An electron in a fourfold-symmetric island with 13 facets

In nm, the crystal is cut out by z ≥ 0, x + z ≤ 7, x + y + z ≤ 9 and x + 2z ≤ 10, with their images under x → −x, y → −y and x ↔ y. Bound the lowest eigenvalue λ of the continuum −∇² with hard walls, and the confinement energy 38.1λ/m meV for an effective mass of m = 0.04 electron masses.

Bounds are rounded outwards (lower ones down, upper ones up). Gaps, percentages and energies in meV come from the printed bounds.

facet | copies | corners | area | distance from (0, 0, 5/2) | copies×area/distance
z = 0 | 1 | (−7, −2, 0), (−2, −7, 0), (2, −7, 0), (7, −2, 0), (7, 2, 0), (2, 7, 0), (−2, 7, 0), (−7, 2, 0) | 146 | 5/2 | 292/5
x + z = 7 | 4 | (7, −2, 0), (7, 2, 0), (4, 2, 3), (4, −2, 3) | 12√2 | 9√2/4 | 64/3
x + y + z = 9 | 4 | (7, 2, 0), (2, 7, 0), (2, 4, 3), (8/3, 8/3, 11/3), (4, 2, 3) | 67√3/6 | 13√3/6 | 268/13
x + 2z = 10 | 4 | (8/3, −8/3, 11/3), (4, −2, 3), (4, 2, 3), (8/3, 8/3, 11/3), (0, 0, 5) | 20√5/3 | √5 | 80/3

The volume is 365/3 + 72 + 871/9 + 400/9 = 3014/9, and a ball of that volume has a lower level (Faber–Krahn), so λ ≥ 0.5318. A trial state that is constant on scaled copies of the surface gives λ ≤ π²Σ(area/distance)/(3×volume) ≈ π²×127.02/(3×334.89), at most 1.248.

The section at height z has the area S = 146 − 36z + 2z² for 0 ≤ z ≤ 3, 158 − 28z − 2z² for 3 ≤ z ≤ 11/3 and 400 − 160z + 16z² for 11/3 ≤ z ≤ 5. By Faber–Krahn in the plane it costs at least V = (2.4048255…)²π/S, so the lowest level of −f″ + Vf is a lower bound. With each slab's least V, integrate −f″ + Vf = 0.708f downwards from f(5) = 0:

down to z | largest S | V ≥ | −f′/f
4.75 | 1.000 | 18.1 | 5.35
4.5 | 4.000 | 4.54 | 2.79
4.25 | 9.000 | 2.01 | 1.85
4 | 16.00 | 1.13 | 1.34
3.75 | 25.00 | 0.726 | 1.01
3.5 | 35.50 | 0.511 | 0.764
3.25 | 45.875 | 0.396 | 0.575
3 | 56.00 | 0.324 | 0.418
2.75 | 62.13 | 0.292 | 0.283
2.5 | 68.50 | 0.265 | 0.160
2.25 | 75.13 | 0.241 | 0.040
2 | 82.00 | 0.221 | −0.082
1.75 | 89.13 | 0.203 | −0.214
1.5 | 96.50 | 0.188 | −0.365
1.25 | 104.1 | 0.174 | −0.551
1 | 112.0 | 0.162 | −0.800
0.75 | 120.1 | 0.151 | −1.18
0.5 | 128.5 | 0.141 | −1.89
0.25 | 137.1 | 0.132 | −3.89
0 | 146.0 | 0.124 | −262

With no node, λ ≥ 0.708. Among states even under x → −x and y → −y, Liu's Crouzeix–Raviart bound (10814 faces) puts the first two levels above 0.779 and 1.48. Given the second, Lehmann–Goerisch turns each Ritz upper bound into a lower one, here with polynomials on 90 tetrahedra:

degree | functions | lower | upper | gap/upper | time
2 | 103 | 0.842 | 0.897 | 6.1% | 30 ms
3 | 363 | 0.8717 | 0.8741 | 0.27% | 70 ms
4 | 882 | 0.87289 | 0.87332 | 0.049% | 0.1 s
6 | 3057 | 0.873128 | 0.873192 | 0.0073% | 0.6 s

With 0.873128 ≤ λ ≤ 0.873192, the energy is 831.654 to 831.716 meV, of which Faber–Krahn proves 61% and the slices 81%. The lowest level that is odd under x → −x lies in [1.3250, 1.3263], by the same method, so it is 430.3 to 431.7 meV higher.